Nucleation of superconductivity at a surface in a uniform magnetic field

The linearized Ginzburg–Landau operator H = −∂²/∂x² + (−i∂/∂y − A(x))² + V(x) acts in the continuum half-plane, with ∂ψ/∂x = 0 at x = 0. The field B = A′ is 1 for 0 < x < 1 and 1 for x > 1, and A(0) = 0. V is −0.5 for 0 < x < 1, and otherwise 0. Enclose E, the bottom of the spectrum.

Bounds are rounded outwards (lower ones down, upper ones up), and the least values of G and the parabolas' minima are rounded down. Gaps come from the printed numbers.

Here A = x and x in turn. For ψ = e^(iky)f(x), the potential for f is (A − k)² + V, with lowest level E(k).

From above, take f = 55 − 12x − 4x² on 0 < x < 2.5, and 0 elsewhere.
x | ∫f² | ∫f′² | ∫Af² | ∫A²f²
0 to 1 | 34403/15 | 784/3 | 30611/30 | 66929/105
1 to 2.5 | 8523/10 | 1032 | 47727/40 | 489231/280
The best k is ⟨A⟩ ≈ 0.7036, with energy 0.4111 + 0.7580 − 0.4951 − 0.3645 (the last from V), so E ≤ 0.310.

At k = 0.7, for any continuous F, expanding ∫(f′ + Ff)² ≥ 0 bounds E(k) by the least of G = F′ − F² + (A − 0.7)² + V.
x | F | G | least
0 to 0.25 | 0.4x | 0.39 − 1.4x + 0.84x² | 0.092
0.25 to 0.5 | −0.06 + 0.64x | 0.6264 − 1.3232x + 0.5904x² | 0.112
0.5 to 0.75 | −0.14 + 0.8x | 0.7704 − 1.176x + 0.36x² | 0.090
0.75 to 1 | −0.32 + 1.04x | 0.9276 − 0.7344x − 0.0816x² | 0.111
1 to 1.25 | 0.16 + 0.56x | 1.0244 − 1.5792x + 0.6864x² | 0.116
1.25 to 1.5 | 0.16 + 0.56x | 1.0244 − 1.5792x + 0.6864x² | 0.122
1.5 to 1.75 | 0.28 + 0.48x | 0.8916 − 1.6688x + 0.7696x² | 0.120
1.75 to 2 | 0.63 + 0.28x | 0.3731 − 1.7528x + 0.9216x² | 0.128
above 2 | −0.81 + x | 0.8339 + 0.22x | 1.273
The boundary term has the right sign, as F(0) = 0 ≥ 0, so E(0.7) ≥ 0.090, against an uncertified estimate of 0.224.

Outside −2.5 ≤ k ≤ 3.5, |A − k| ≥ 2.5 for 0 ≤ x ≤ 1. Any zero of A − k then has 2.5 magnetic lengths of uniform field on each side. Cut out with Neumann ends, that oscillator starts above 0.98|B|, and the potential is higher everywhere else, so E(k) ≥ 0.98. In between, E(k) − k² is a minimum of functions linear in k, so it's concave and lies above its chords. Fine step potentials bound E(k) at each node:
k | E(k) ≥ | parabola below E back to the last node (rounded) | its minimum
−2.5 | 8.983 | – | –
0.3 | 0.327 | k² − 0.8914k + 0.5044 | 0.327 at 0.3
0.6 | 0.226 | k² − 1.2367k + 0.6080 | 0.226 at 0.6
0.7 | 0.223 | k² − 1.3300k + 0.6640 | 0.221 at 0.67
1 | 0.294 | k² − 1.4633k + 0.7573 | 0.221 at 0.73
2.1 | 0.917 | k² − 2.5336k + 1.8276 | 0.222 at 1.27
3.5 | 0.999 | k² − 5.5414k + 8.1440 | 0.467 at 2.77
The weakest stretch, 0.6 to 0.7, gives E ≥ 0.221.

Finite elements at k = 0.672 give E ≤ 0.223185. Adding nodes where the bound is weakest, with each E(k) bounded to five places:
nodes | weakest k | lower | gap/max abs(B) | seconds
2 | 1.17 | −4.5 | 4.7 | 0.5
4 | 0.49 | 0.03 | 0.19 | 0.8
7 | 0.67 | 0.22252 | 6.7e-4 | 1
10 | 0.68 | 0.223095 | 9.0e-5 | 2
With 10 nodes, the parabolas stay above the unrounded upper bound outside [0.66, 0.7] and [1, 2.1], so any minimizing k lies there.

At k = 0.672, ⟨x⟩ ≈ 0.67, ⟨(A − k)²⟩ ≈ 0.242 and E″ ≈ 1.4, and the regions hold 0.7669 and 0.2331 of the state (uncertified). The band dips at least 0.776 below the bulk Landau level 1. The commutator bound H ≥ B + V ≥ 0.5 is false here, as it omits a boundary term.